A ladder of bounds on the lowest ¹Σ⁺, ³Σ⁺ and ³Π levels of two electrons on charges 3/2 and 5/4 at R = 0.8 bohr

Two electrons move in the continuum around fixed point charges: X(1) and X(2) are a distance R apart, where R = 0.8. In atomic units Ĥ = h₁ + h₂ + 1/r₁₂, with h = −∇²/2 − (3/2)/r_X(1) − (5/4)/r_X(2). Energies omit the Coulomb energy among the centres, (15/8)/0.8 ≈ 2.344. The point group is C∞v, of whose rotations about the z axis only multiples of 45° are used to sort the states. In each of the sectors ¹Σ⁺ (totally symmetric), ³Σ⁺ and ³Π (transforming like x), the levels are E₀ ≤ E₁ ≤ …, with each multiplet counted once. Enclose E₀.

Bounds are rounded outwards (lower ones and ρ down, upper ones up). Percentage gaps come from the printed numbers.

The simplest bound unites the centres. With the hydrogen-like g_A = −∇²/2 − 2.75/r_A, h = (6/11)g_X(1) + (5/11)g_X(2), so dropping the repulsion and filling each g's shells gives at least −7.5625 for singlets (1s²) and −4.7265625 for triplets (1s 2s). The states of h below −0.2 are counted by the eigenvalues above 1 of its Birman–Schwinger kernel. Expanding that in 1300 Sturmians, with a bound on the rest, shows that eigenvalue number 31 is at most 0.896, so there are only 30: 10×σ + 6×π + 3×δ + φ. Gaussian orbitals |i⟩ approximate those, and 4×σ + 3×π + δ more allow for correlation. Bounds on their residuals prove h ≥ Σ eᵢ|i⟩⟨i| − 0.2(1 − P), where P projects on all 42. These are the main ones used below, with their radius about the centre of charge, their mean inverse distance from each kind of centre (which shows where they sit) and their e:

orbital | √⟨r²⟩ | ⟨1/r_X(1)⟩ | ⟨1/r_X(2)⟩ | e
1σ | 0.874 | 1.68 | 1.52 | −2.6677
2σ | 1.73 | 0.86 | 0.90 | −1.0882
1π | 2.13 | 0.62 | 0.61 | −0.8888
3σ | 2.82 | 0.53 | 0.50 | −0.7871
4σ | 4.5 | 0.35 | 0.36 | −0.4570
5σ | 4.0 | 0.32 | 0.32 | −0.4270
2π | 4.0 | 0.31 | 0.31 | −0.4232
3π | 5.1 | 0.28 | 0.28 | −0.4035
4π | 8.1 | 0.17 | 0.17 | −0.2377

¹Σ⁺ has 14·15/2 (σ⊗σ) + 9·10/2 (π⊗π) + 4·5/2 (δ⊗δ) + 1·2/2 (φ⊗φ) = 161 configurations. ³Σ⁺ has 14·13/2 (σ⊗σ) + 9·8/2 (π⊗π) + 4·3/2 (δ⊗δ) = 133 configurations. ³Π has 14·9 (σ⊗π) + 9·4 (π⊗δ) + 4·1 (δ⊗φ) = 166 configurations. Without repulsion a configuration has its bare energy, the sum of its e. A state with an electron outside P is only known to lie above −2.6677 − 0.2 = −2.8677, a ceiling on every bound from these orbitals. Bazley's projection restores part of the repulsion: by Cauchy–Schwarz, 1/r₁₂ is at least the operator that is (Q r₁₂ Q)⁻¹ on a set Q of configurations and 0 elsewhere, so that replacement lowers every level.

Alone in Q, a configuration is lifted by 1/⟨r₁₂⟩, which is less than its true ⟨1/r₁₂⟩, while the others stay at their bare energies. The lowest few are:

sector | configuration | bare | ⟨r₁₂⟩ | bare + 1/⟨r₁₂⟩ | ⟨1/r₁₂⟩
¹Σ⁺ | (1σ)² | −2.6677 − 2.6677 = −5.3354 | 1.116 | −4.44 | 1.19
¹Σ⁺ | 1σ 2σ | −2.6677 − 1.0882 = −3.7559 | 1.595 | −3.13 | 0.874
¹Σ⁺ | 1σ 3σ | −2.6677 − 0.7871 = −3.4548 | 2.719 | −3.09 | 0.513
¹Σ⁺ | 1σ 4σ | −2.6677 − 0.4570 = −3.1247 | 4.242 | −2.89 | 0.341
³Σ⁺ | 1σ 2σ | −2.6677 − 1.0882 = −3.7559 | 1.922 | −3.24 | 0.619
³Σ⁺ | 1σ 3σ | −2.6677 − 0.7871 = −3.4548 | 2.766 | −3.09 | 0.421
³Σ⁺ | 1σ 4σ | −2.6677 − 0.4570 = −3.1247 | 4.273 | −2.89 | 0.295
³Σ⁺ | 1σ 5σ | −2.6677 − 0.4270 = −3.0947 | 3.819 | −2.83 | 0.310
³Π | 1σ 1π | −2.6677 − 0.8888 = −3.5565 | 2.205 | −3.10 | 0.541
³Π | 1σ 2π | −2.6677 − 0.4232 = −3.0909 | 3.865 | −2.83 | 0.306
³Π | 1σ 3π | −2.6677 − 0.4035 = −3.0712 | 4.834 | −2.86 | 0.265
³Π | 1σ 4π | −2.6677 − 0.2377 = −2.9054 | 7.637 | −2.77 | 0.172

With Q made of all configurations of the lowest orbitals (11 s in all), each sector's first two levels are bounded as follows:

orbitals | size of Q in ¹Σ⁺ | E₀ ≥ | E₁ ≥ | size of Q in ³Σ⁺ | E₀ ≥ | E₁ ≥ | size of Q in ³Π | E₀ ≥ | E₁ ≥
1 | 1 | −4.4396 | −3.7559 | 0 | −3.7559 | −3.4548 | 0 | −3.5565 | −3.0909
2 | 3 | −4.4312 | −3.4548 | 1 | −3.4548 | −3.2357 | 0 | −3.5565 | −3.0909
4 | 4 | −4.4263 | −3.4548 | 1 | −3.4548 | −3.2357 | 2 | −3.1029 | −3.0909
5 | 7 | −4.4079 | −3.1286 | 3 | −3.2288 | −3.1247 | 3 | −3.0987 | −3.0909
7 | 16 | −4.4055 | −3.1265 | 10 | −3.2231 | −3.0920 | 5 | −3.0986 | −3.0909
13 | 22 | −4.4036 | −3.1249 | 13 | −3.2223 | −3.0909 | 18 | −3.0943 | −2.9054
18 | 47 | −4.3982 | −3.1223 | 34 | −3.2191 | −3.0879 | 36 | −3.0936 | −2.9049
30 | 83 | −4.3956 | −3.1222 | 63 | −3.2186 | −3.0865 | 81 | −3.0920 | ceiling
37 | 113 | −4.3830 | −3.1077 | 89 | −3.2110 | −3.0836 | 124 | −3.0840 | ceiling
42 | 161 | −4.3066 | −3.0888 | 133 | −3.1932 | −3.0745 | 166 | −3.0754 | ceiling

For a normalized ψ of K symmetrized correlated Gaussians, λ = ⟨Ĥ⟩ is an upper bound and r = (Ĥ − λ)ψ is the residual. If λ < ρ ≤ E₁, then (Ĥ − E₀)(Ĥ − ρ) ≥ 0, which gives Temple's E₀ ≥ λ − ‖r‖²/(ρ − λ). Even with half its kinetic energy, h is certified to stay above −4.1. So with T the electrons' kinetic energy and any s > 0, Ĥ + c ≥ (T + s)/2 for c = 8.2 + s/2. Dividing the product by Ĥ + c discounts the residual's short wavelengths, and gives the weighted bound E₀ ≥ λ − μ(ρ + c)/(ρ − λ) for a certified μ ≥ 2⟨r|(T + s)⁻¹|r⟩. Both norms are rounded up far enough to cover the rounding of λ.

¹Σ⁺ has ρ = −3.089, s = 2 and c = 9.2:

K | λ | ‖r‖² | μ | Temple's bound | weighted bound | seconds
4 | −4.216 | 3.19 | 0.0891 | −7.05 | −4.700 | 0.07
8 | −4.244 | 2.22 | 0.0261 | −6.17 | −4.383 | 0.2
16 | −4.2545 | 1.11 | 0.00533 | −5.207 | −4.2825 | 0.3
32 | −4.25647 | 0.467 | 0.000734 | −4.657 | −4.26032 | 0.8
64 | −4.256744 | 0.182 | 5.98×10⁻⁵ | −4.413 | −4.257057 | 2.0
128 | −4.2567648 | 0.0693 | 4.24×10⁻⁶ | −4.3162 | −4.2567870 | 6.1
256 | −4.25676608 | 0.0340 | 5.80×10⁻⁷ | −4.2859 | −4.25676912 | 22

In the last row ρ − λ = 1.16776608, so the weighted bound subtracts 5.80×10⁻⁷·6.111/1.16776608 ≤ 0.00000304.

³Σ⁺ has ρ = −3.075, s = 2 and c = 9.2:

K | λ | ‖r‖² | μ | Temple's bound | weighted bound | seconds
4 | −3.053 | 1.91 | 0.0430 | no bound | no bound | 0.07
8 | −3.151 | 2.35 | 0.0704 | −34.1 | −8.825 | 0.2
16 | −3.179 | 1.27 | 0.0169 | −15.4 | −4.175 | 0.4
32 | −3.1863 | 0.690 | 0.00295 | −9.39 | −3.3487 | 0.8
64 | −3.1876 | 0.281 | 0.000344 | −5.69 | −3.2064 | 2.0
128 | −3.18772 | 0.114 | 3.09×10⁻⁵ | −4.20 | −3.18940 | 5.7
256 | −3.187735 | 0.0348 | 5.53×10⁻⁶ | −3.497 | −3.188036 | 20

In the last row ρ − λ = 0.112735, so the weighted bound subtracts 5.53×10⁻⁶·6.125/0.112735 ≤ 0.000301.

³Π has ρ = −2.868, s = 2 and c = 9.2 (its Gaussians also reach ³Φ, which Bazley's bound puts above −2.8677):

K | λ | ‖r‖² | μ | Temple's bound | weighted bound | seconds
4 | −3.031 | 2.28 | 0.0819 | −17.1 | −6.213 | 0.1
8 | −3.061 | 1.22 | 0.0197 | −9.39 | −3.708 | 0.2
16 | −3.0705 | 0.765 | 0.00393 | −6.85 | −3.1934 | 0.5
32 | −3.0719 | 0.285 | 0.000484 | −4.47 | −3.0870 | 1.2
64 | −3.07218 | 0.135 | 6.85×10⁻⁵ | −3.734 | −3.07431 | 3.0
128 | −3.072206 | 0.0602 | 1.59×10⁻⁵ | −3.368 | −3.072700 | 8.9
256 | −3.072211 | 0.0528 | 3.82×10⁻⁶ | −3.331 | −3.072330 | 31

In the last row ρ − λ = 0.204211, so the weighted bound subtracts 3.82×10⁻⁶·6.332/0.204211 ≤ 0.000119.

Here are the lower bounds together. In brackets is each one's gap to the best upper bound, relative to the ionization energy (the ion's ground energy, from a separate trial function, less this level's upper bound: −2.667 + 4.256 = 1.589 for ¹Σ⁺, −2.667 + 3.187 = 0.520 for ³Σ⁺, −2.667 + 3.072 = 0.405 for ³Π).

method | ¹Σ⁺ | ³Σ⁺ | ³Π
united centres | −7.563 (208%) | −4.727 (296%) | −4.727 (409%)
bare | −5.3354 (68%) | −3.7559 (109%) | −3.5565 (120%)
Bazley, one configuration | −4.4396 (12%) | −3.4548 (51%) | −3.1029 (7.6%)
Bazley, 42 orbitals | −4.3066 (3.1%) | −3.1932 (1.1%) | −3.0754 (0.79%)
Temple | −4.2859 (1.8%) | −3.497 (59%) | −3.331 (64%)
weighted | −4.25676912 (0.00019%) | −3.188036 (0.058%) | −3.072330 (0.029%)
E₀ ∈ | [−4.25676912, −4.25676608] | [−3.188036, −3.187735] | [−3.072330, −3.072211]

³Σ⁺ − ¹Σ⁺ is in [1.06873008, 1.06903412], and the first row whose bound on ³Σ⁺ proves that order is "bare". ³Π − ¹Σ⁺ is in [1.18443608, 1.18455812], and the first row whose bound on ³Π proves that order is "bare". Adding at most 2.344 for the centres puts ¹Σ⁺ below −1.912, at least 0.005 below separated centres with one 1s electron on a charge 3/2 and one 1s electron on a charge 5/4 (−9/8 − 25/32 = −1.90625). Adding at least 2.343 for the centres puts ³Σ⁺ above −0.846, at least 1.060 above separated centres with one 1s electron on a charge 3/2 and one 1s electron on a charge 5/4. The lowest triplet is ³Σ⁺, as the same methods give ³Π ≥ −3.072330 and at least −2.8677 in every other sector. The last trial functions have these means, which are not bounds (Σ runs over the electrons, and equivalent centres are averaged):

state | kinetic energy | r₁₂ | 1/r₁₂ | Σ1/r_X(1) | Σ1/r_X(2)
¹Σ⁺ | 2.823 | 1.34 | 0.972 | 3.034 | 2.801
³Σ⁺ | 2.504 | 2.37 | 0.510 | 2.319 | 2.179
³Π | 2.140 | 2.88 | 0.420 | 2.121 | 1.961